An organic radical with 13 nuclei, in a field

An electron spin 1/2 has H = 200 Sᶻ + Σ A S·I (model values, MHz) with 3 × ¹⁴N (I = 1, A = 20), 4 × ¹⁹F (I = 1/2, A = 8), 3 × ¹H (I = 1/2, A = 6) and 3 × ²H (I = 1, A = 2). Bound the lowest energy E at M = Sᶻ + Σ Iᶻ = −7, 0 and 5.

Bounds are rounded outwards (lower ones down, upper ones up), and the pieces' minima and the coefficients in Hψ/ψ are rounded down. Gains and percentages come from the printed bounds.

A star of bonds has no sign problem, so by Perron–Frobenius each group's total spin K is maximal in the lowest state, K = (3, 2, 3/2, 3). Give each a piece A S·K + βSᶻ − μm, with m = Sᶻ + Kᶻ. These sum to H − μM if Σβ = 200 + 3μ, and then E ≥ μM + the sum of their minima. Their lower Breit–Rabi levels are −A/4 − μm − ½√(A²(K+½)² + 2Aβm + β²), or AK/2 ± β/2 − μm in the stretched states m = ±(K+½). With μ = 0, β = (117, 42, 29, 12) gives E ≥ −92.019 − 30.161 − 19.756 − 9.346 = −151.282 at every M.

Barta's bound is E ≥ min Hψ/ψ for any ψ > 0, with the off-diagonal elements made negative. View a group as 2K qubits with n up, and take ψ = Π zⁿ. To the diagonal energy, flip-flops add −Σ|A|z(2K − n)/2 with the electron up, and −Σ|A|n/(2z) with it down.

M = −7. The basis state Sᶻ = −1/2, Kᶻ = (0, −2, −3/2, −3) gives E ≤ −(200 − 8×2 − 6×3/2 − 2×3)/2 = −84.5. With μ = −10 the minima are:
  A = 20, β = 153, at m = −1/2: −5 − 5 − ½√(70² − 3060 + 153²) ≥ −89.450
  A = 8, β = 17, at m = −5/2 (stretched): 8 − 8.5 − 25 ≥ −25.500
  A = 6, β = 3, at m = −2 (stretched): 4.5 − 1.5 − 20 ≥ −17.000
  A = 2, β = −3, at m = −7/2 (stretched): 3 + 1.5 − 35 ≥ −30.500
So E ≥ −89.450 − 25.500 − 17.000 − 30.500 + 70 = −92.45. With z = (2.41, 0.394, 0.269, 0.076), Hψ/ψ is at least:
  electron up, Σn = 2: −99.281 + 34.1n₁ + 5.576n₂ + 3.807n₃ + 1.076n₄, least at (0, 0, 0, 2): −97.129
  electron down, Σn = 3: −54.5 − 14.15n₁ − 14.153n₂ − 14.153n₃ − 14.158n₄, least at (0, 0, 0, 3): −96.974
So E ≥ −97.129 by Barta. Diagonalizing 30 states certifies [−92.2955, −92.2954], with ⟨Kᶻ⟩ ≈ (−0.13, −1.94, −1.48, −3.00).

M = 0. The basis state Sᶻ = −1/2, Kᶻ = (3, 2, −3/2, −3) gives E ≤ −(200 + 20×3 + 8×2 − 6×3/2 − 2×3)/2 = −130.5. With μ = −3.3 the minima are:
  A = 20, β = 97.2, at m = 5/2: −5 + 8.25 − ½√(70² + 9720 + 97.2²) ≥ −74.320
  A = 8, β = 50.5, at m = 1/2: −2 + 1.65 − ½√(20² + 404 + 50.5²) ≥ −29.308
  A = 6, β = 37.1, at m = −1: −1.5 − 3.3 − ½√(12² − 445.2 + 37.1²) ≥ −21.196
  A = 2, β = 5.3, at m = −5/2: −0.5 − 8.25 − ½√(7² − 53 + 5.3²) ≥ −11.205
So E ≥ −74.320 − 29.308 − 21.196 − 11.205 = −136.029. With z = (2.97, 2.97, 1.28, 1), Hψ/ψ is at least:
  electron up, Σn = 9: −188.74 + 39.7n₁ + 15.88n₂ + 6.84n₃ + 2n₄, least at (0, 0, 3, 6): −156.22
  electron down, Σn = 10: −54.5 − 13.368n₁ − 5.347n₂ − 5.344n₃ − 2n₄, least at (6, 4, 0, 0): −156.096
So E ≥ −156.22 by Barta. Diagonalizing 220 states certifies [−133.2596, −133.2595], with ⟨Kᶻ⟩ ≈ (2.96, 1.87, −1.35, −3.00).

M = 5. The basis state Sᶻ = −1/2, Kᶻ = (3, 2, 3/2, −1) gives E ≤ −(200 + 20×3 + 8×2 + 6×3/2 − 2×1)/2 = −141.5. With μ = −1.04 the minima are:
  A = 20, β = 107, at m = 5/2: −5 + 2.6 − ½√(70² + 10700 + 107²) ≥ −84.633
  A = 8, β = 39.88, at m = 3/2: −2 + 1.56 − ½√(20² + 957.12 + 39.88²) ≥ −27.586
  A = 6, β = 27, at m = 1: −1.5 + 1.04 − ½√(12² + 324 + 27²) ≥ −17.759
  A = 2, β = 23, at m = −1/2: −0.5 − 0.52 − ½√(7² − 46 + 23²) ≥ −12.553
So E ≥ −84.633 − 27.586 − 17.759 − 12.553 − 5.2 = −147.731. With z = (5, 14, 19, 59), Hψ/ψ is at least:
  electron up, Σn = 14: −994.5 + 60n₁ + 60n₂ + 60n₃ + 60n₄, least at (6, 4, 3, 1): −154.5
  electron down, Σn = 15: −54.5 − 12n₁ − 4.286n₂ − 3.158n₃ − 1.017n₄, least at (6, 4, 3, 2): −155.152
So E ≥ −155.152 by Barta. Diagonalizing 85 states certifies [−144.0586, −144.0585], with ⟨Kᶻ⟩ ≈ (2.99, 2.00, 1.50, −0.99).

Each bound's distance from the upper end of E's enclosure, relative to that end's gain below the basis state. The last two bounds optimize a log ψ that is quadratic in the n's:
M | gain | pieces | Barta | quadratic, lower | quadratic, upper
−7 | 7.7954 | 2.0% | 62% | −92.2959 (<0.01%) | −92.2954 (<0.01%)
0 | 2.7595 | 100% | 832% | −134.05 (29%) | −133.2553 (0.15%)
5 | 2.5585 | 144% | 434% | −144.45 (15%) | −144.0584 (<0.01%)